Which solvable potential comes closest to the Hellmann pseudopotential?

In the continuum in three dimensions, H = −½∇² + V(r) in atomic units, with V(r) = −1/r + 2e^(−r)/r. With n radial nodes, bound the levels (n = 0, ℓ = 0), (n = 0, ℓ = 1), (n = 0, ℓ = 2) and (n = 2, ℓ = 0) by pointwise comparison with solvable potentials. Errors, in brackets, are relative to the binding energy.

Bounds are rounded outwards (lower ones down, upper ones up). Errors and the gap come from the printed numbers.

Let U be V plus the centrifugal term. If U − W ≥ c everywhere, min–max puts each level above c plus W's level, and U − W ≤ c puts it below. Each c is proved in interval arithmetic, for rounded parameters. Only some of the forms tried are listed. On each side the last is the best, leaving aside any that barely improves on a simpler one. Errors are measured from the middle of the node count's interval.

For n = 0, ℓ = 0, U = −1/r + 2e^(−r)/r, and a validated node count gives −0.18993 < E < −0.18992.
- The Coulomb form, W = ½[s(s − 1)/r² − b/r], has the level ½[−b²/(2n + 2s)²]. With s = 1 and b = 0.815: W = −0.4075/r and U − W ≥ −0.1714, tightest at r ≈ 2.5. Adding ½[−(0.815/2)²] ≈ −0.0830 gives E ≥ −0.255 (34%).
- The Pöschl–Teller form, W = ½[α²s(s − 1)/sinh²(αr) − α²b(b + 1) sech²(αr)], has the level ½[−α²(b − s − 2n)²] if b > s + 2n. With α = 0.26, s = 1 and b = 2.66: W = −0.32906328 sech²(0.26r) and U − W ≥ −0.113, tightest at r ≈ 2.4 and 5.5. Adding ½[−(0.26·1.66)²] ≈ −0.0931 gives E ≥ −0.207 (9.0%).
- From below, the search found no gain from moving s away from 1 in the Coulomb form.
- The pseudoharmonic form, W = ½[s(s − 1)/r² + b²r²], has the level ½[b(4n + 2s + 1)]. With s = 1.31 and b = 0.13: W = 0.20305/r² + 0.00845r² and U − W ≤ −0.3873, tightest at r ≈ 0.49 and 3.7. Adding ½[0.13·3.62] ≈ 0.2353 gives E ≤ −0.152 (20%).
- Pöschl–Teller, with α = 0.21, s = 1.34 and b = 4.13: W = 0.01004598/sinh²(0.21r) − 0.467171145 sech²(0.21r) and U − W ≤ 0.0005, tightest at r ≈ 3.3 and ∞. Adding ½[−(0.21·2.79)²] ≈ −0.1716 gives E ≤ −0.171 (10%).
- Kratzer, with s = 2.11 and b = 2.75: W = 1.17105/r² − 1.375/r and U − W ≤ 0.03096, tightest at r ≈ 1.8 and 5.4. Adding ½[−(2.75/4.22)²] ≈ −0.21233 gives E ≤ −0.1813 (4.5%).
The gap is 14%. This is how far the two best curves lie from U:
r | 1.1 | 2.1 | 3.6 | 5.5 | 8.1
probability inside r | 2% | 15% | 51% | 84% | 98%
Pöschl–Teller, below | 0.1127 | 0.0010 | 0.0025 | 0.0001 | 0.0086
Kratzer, above | 0.0526 | 0.0013 | 0.0020 | 4×10⁻⁶ | 0.0024

For n = 0, ℓ = 1, U = −1/r + 2e^(−r)/r + 1/r², and a validated node count gives −0.10636 < E < −0.10635.
- Coulomb, with s = 2 and b = 1.76: W = 1/r² − 0.88/r and U − W ≥ −0.0218, tightest at r ≈ 4.5. Adding ½[−(1.76/4)²] ≈ −0.0968 gives E ≥ −0.119 (12%).
- Pöschl–Teller, with α = 0.22, s = 1.83 and b = 2.86: W = 0.03675738/sinh²(0.22r) − 0.26715832 sech²(0.22r) and U − W ≥ −0.08485, tightest at r ≈ 2.7 and 7.1. Adding ½[−(0.22·1.03)²] ≈ −0.02567 gives E ≥ −0.1106 (4.0%).
- Pseudoharmonic, with s = 2.12 and b = 0.059: W = 1.1872/r² + 0.0017405r² and U − W ≤ −0.2311, tightest at r ≈ 6.7. Adding ½[0.059·5.24] ≈ 0.1546 gives E ≤ −0.076 (29%).
- Pöschl–Teller, with α = 0.15, s = 2.13 and b = 4.95: W = 0.027077625/sinh²(0.15r) − 0.331340625 sech²(0.15r) and U − W ≤ 0.0005, tightest at r ≈ 5.2 and ∞. Adding ½[−(0.15·2.82)²] ≈ −0.08946 gives E ≤ −0.088 (17%).
- Kratzer, with s = 2.63 and b = 2.71: W = 2.14345/r² − 1.355/r and U − W ≤ 0.02827, tightest at r ≈ 1.7 and 5.7. Adding ½[−(2.71/5.26)²] ≈ −0.13272 gives E ≤ −0.1044 (1.8%).

For n = 0, ℓ = 2, U = −1/r + 2e^(−r)/r + 3/r², and a validated node count gives −0.054773 < E < −0.054772.
- Pöschl–Teller, with α = 0.12, s = 2.2 and b = 3.47: W = 0.019008/sinh²(0.12r) − 0.11167848 sech²(0.12r) and U − W ≥ −0.04482, tightest at r ≈ 5.2 and 12. Adding ½[−(0.12·1.27)²] ≈ −0.01161 gives E ≥ −0.0565 (3.2%).
- Coulomb, with s = 3 and b = 1.99: W = 3/r² − 0.995/r and U − W ≥ −0.000543, tightest at r ≈ 8.2. Adding ½[−(1.99/6)²] ≈ −0.055001 gives E ≥ −0.05555 (1.4%).
- Pseudoharmonic, with s = 3.07 and b = 0.0233: W = 3.17745/r² + 0.000271445r² and U − W ≤ −0.12353, tightest at r ≈ 12. Adding ½[0.0233·7.14] ≈ 0.08318 gives E ≤ −0.0403 (26%).
- Pöschl–Teller, with α = 0.079, s = 3.07 and b = 6.89: W = 0.01983046545/sinh²(0.079r) − 0.16963693305 sech²(0.079r) and U − W ≤ 0.00021, tightest at r ≈ 10 and ∞. Adding ½[−(0.079·3.82)²] ≈ −0.04554 gives E ≤ −0.0453 (17%).
- Kratzer, with s = 3.35 and b = 2.37: W = 3.93625/r² − 1.185/r and U − W ≤ 0.00915, tightest at r ≈ 10. Adding ½[−(2.37/6.7)²] ≈ −0.06256 gives E ≤ −0.0534 (2.5%).

For n = 2, ℓ = 0, U = −1/r + 2e^(−r)/r, and a validated node count gives −0.03903 < E < −0.03902.
- Coulomb, with s = 1 and b = 1.99: W = −0.995/r and U − W ≥ −0.00055, tightest at r ≈ 8.2. Adding ½[−(1.99/6)²] ≈ −0.05500 gives E ≥ −0.0556 (42%).
- Pöschl–Teller, with α = 0.14, s = 1 and b = 5.46: W = −0.34566168 sech²(0.14r) and U − W ≥ −0.04729, tightest at r ≈ 1.8 and 16. Adding ½[−(0.14·0.46)²] ≈ −0.00207 gives E ≥ −0.0494 (27%).
- Pseudoharmonic, with s = 1.25 and b = 0.00538: W = 0.15625/r² + 0.0000144722r² and U − W ≤ −0.0462, tightest at r ≈ 33. Adding ½[0.00538·11.5] ≈ 0.03094 gives E ≤ −0.0152 (61%).
- Pöschl–Teller, with α = 0.034, s = 1.25 and b = 11: W = 0.000180625/sinh²(0.034r) − 0.076296 sech²(0.034r) and U − W ≤ 0, tightest at r ≈ 23 and ∞. Adding ½[−(0.034·5.75)²] ≈ −0.01911 gives E ≤ −0.0191 (51%).
- Kratzer, with s = 1.89 and b = 2.2: W = 0.84105/r² − 1.1/r and U − W ≤ 0.00298, tightest at r ≈ 17. Adding ½[−(2.2/7.78)²] ≈ −0.03998 gives E ≤ −0.0370 (5.2%).

By these comparisons, the step from (n = 0, ℓ = 2) up to (n = 2, ℓ = 0) is between 0.004 and 0.019, which proves their order.